Certified correlations of a spin-(½, 1, ½) Heisenberg strip with three sites, one square and one pendant spin per cell

Each cell n ∈ ℤ has spins aₙ, bₙ and cₙ of lengths ½, 1 and ½ (ħ = 1), and

H = Σₙ [aₙ·bₙ + aₙ·cₙ + cₙ·aₙ₊₂ + cₙ·cₙ₊₁].

Bound the mean of O = bₙ·cₙ, averaged over n, in every ground state, and then other correlations.

Bounds, including those on probabilities, are rounded outwards (lower ones down, upper ones up). Widths and probabilities come from the printed bounds.

The spectrum of O runs from −1 to 0.5. A matrix-product state of bond dimension χ = 48 has energy at most U = −1.7744 per cell. A ground state of H is a trial state for H + tΣₙO, so if that operator's energy is at least L(t), then t⟨O⟩ ≥ L(t) − U.

For t = 0.5, that operator is the sum of the translates of

K = 0.08 a₂·b₂ + 0.92 a₃·b₃ + 0.26 a₂·c₂ + 0.74 a₃·c₃ + c₁·a₃ + 0.58 c₁·c₂ + 0.42 c₂·c₃ + 0.16 b₂·c₂ + 0.34 b₃·c₃.

The lowest sectors of K begin at −1.754 for total spin ½, −1.7601 for 3/2 and −1.715 for 5/2. So ⟨O⟩ ≥ (−1.761 + 1.7744)/0.5 ≥ 0.026.

Averaged over translations, any state's density matrix on the consecutive sites b₁, c₁, a₂, b₂, c₂, a₃, b₃, c₃, a₄ (written b₁…a₄) has equal marginals on its first and last six spins. Minimizing the energy over all such matrices, at round values of t picked with hindsight from the optimization below, gives:

t | L(t) | ⟨O⟩
−5 | −4.239 | ≤ 0.493
−2 | −2.759 | ≤ 0.493
−1 | −2.277 | ≤ 0.503
0.2 | −1.7434 | ≥ 0.155
0.5 | −1.679 | ≥ 0.190
1 | −1.970 | ≥ −0.196

With t optimized for each side, and shown rounded, the interval closes as follows. Each row rests on separate certificates, which are not printed. At infinite t, H drops out, which leaves a bound on O alone, such as an end of its spectrum. Widths are fractions of the operator's spectral range.

best cluster tried of each length, by L(0) | L(0) | best t (lower, upper) | ⟨O⟩ | width | time
c₁…a₃ | −2.121 | 0.418, −∞ | −0.446 to 0.5 | 63% | 0.1 s
b₁…a₃ | −2.117 | 0.6144, −∞ | −0.372 to 0.5 | 58% | 0.2 s
c₁…c₃ | −1.889 | 0.44322, −∞ | 0.089 to 0.5 | 27% | 0.2 s
b₁…c₃ | −1.853 | 0.435, −5.3 | 0.117 to 0.496 | 25% | 0.4 s
b₁…a₄ | −1.822 | 0.366, −2.8 | 0.222 to 0.492 | 18% | 1 s

Without any U, b₁…a₄ allows −1 to 0.5; with U = −1.24999 (χ = 1), −0.689 to 0.5; with U = −1.613 (χ = 2), −0.126 to 0.5; with U = −1.759 (χ = 4), 0.181 to 0.496; with U = −1.7688 (χ = 8), 0.207 to 0.494.

The same method bounds other means. The last two columns, from the density matrix that gives L(0) and from the trial state, are uncertified.

operator | spectral range | proved on b₁…a₄ | width | at L(0) | trial state
aₙ·bₙ | 1.5 | −0.959 to −0.715 | 16% | −0.865 | −0.866
aₙ·cₙ | 1 | −0.407 to −0.154 | 25% | −0.282 | −0.273
cₙ·cₙ₊₁ | 1 | −0.454 to −0.294 | 16% | −0.388 | −0.361
bₙ·cₙ | 1.5 | 0.222 to 0.492 | 18% | 0.413 | 0.419
cₙ·aₙ₊₁ | 1 | 0.119 to 0.237 | 12% | 0.197 | 0.189
bₙ·aₙ₊₁ | 1.5 | 0.032 to 0.460 | 29% | 0.372 | 0.327
cₙ·bₙ₊₁ | 1.5 | −0.656 to −0.189 | 31% | −0.459 | −0.430
aₙ·aₙ₊₁ | 1 | −0.255 to −0.018 | 24% | −0.145 | −0.129
bₙ·bₙ₊₁ | 3 | −1.315 to 0.114 | 48% | −1.148 | −0.915

These averages over n have consequences. The spins aₙ and bₙ are entangled for at least some n, as −0.715 < −0.5, the limit for separable states. The spins cₙ and cₙ₊₁ are entangled for at least some n, as −0.294 < −0.25, and form a singlet with mean probability 54.4 to 70.4%. The sign of ⟨bₙ·bₙ₊₁⟩ stays open.